Testing the harmonic approximation for a quadratic-plus-cubic potential in three dimensions

A particle in three dimensions has H = −∇² + V with V = 2r³ + 2r² (ħ²/2m = 1). E₀ is its lowest energy. Let C be the estimate of E₀ from the harmonic approximation at the minimum of V. Prove or refute the claim E₀ ≥ C.

Bounds are rounded outwards (lower ones down, upper ones up), and in the proof C is rounded towards E₀. Gaps and percentages come from the rounded numbers as printed.

The ground state has no node, so work among radial states. Here ∇²ψ = ψ″ + 2ψ′/r, with weight r².

V is least at r = 0, where V ≈ 2r², a 3-dimensional oscillator. So C = 3√2 < 4.243.

For real W(r), integrating ‖ψ′ + Wψ‖² by parts gives H = A†A + U, with A = d/dr + W and U = V + div W − W², where div W = W′ + 2W/r (it is enough to treat ψ that vanish near r = 0). As A†A ≥ 0, E₀ ≥ inf U, and a number lies under U if the difference can be written with no negative term. With W = ar, U = 2r³ + (2 − a²)r² + 3a, and inf U is largest near a = 2.13. For W = 2r,
  div W = 6 and W² = 4r²
  U = 2r³ − 2r² + 6
  U − 154/27 = 2r³ − 2r² + 8/27 = (r − 2/3)²(2r + 2/3) ≥ 0
so E₀ ≥ 154/27 > 5.703. That exceeds C, so the claim is true here.

Upper bound. The mean energy of any trial state is at least E₀. The state ψ = e^(−a²r²/2) has ⟨rⁿ⁺²⟩/⟨rⁿ⟩ = (n + 3)/(2a²) and ⟨r⟩ = 2/(√π·a), and kinetic energy 3a²/2. So ⟨H⟩ = 3a²/2 + 8/(√π·a³) + 3/a², which has a minimum near a = 1.50, and a = 3/2 gives E₀ ≤ 27/8 + 64/(27√π) + 4/3 < 6.046.

So 5.703 ≤ E₀ ≤ 6.046, a gap of 5.7% of the zero-point energy. Numerically (uncertified) E₀ ≈ 6.0386. On the same scale the lower bound misses it by 5.6%, and the upper by 0.12%. C ≈ 4.2426 lies below the numerical E₀ by 30% of that scale.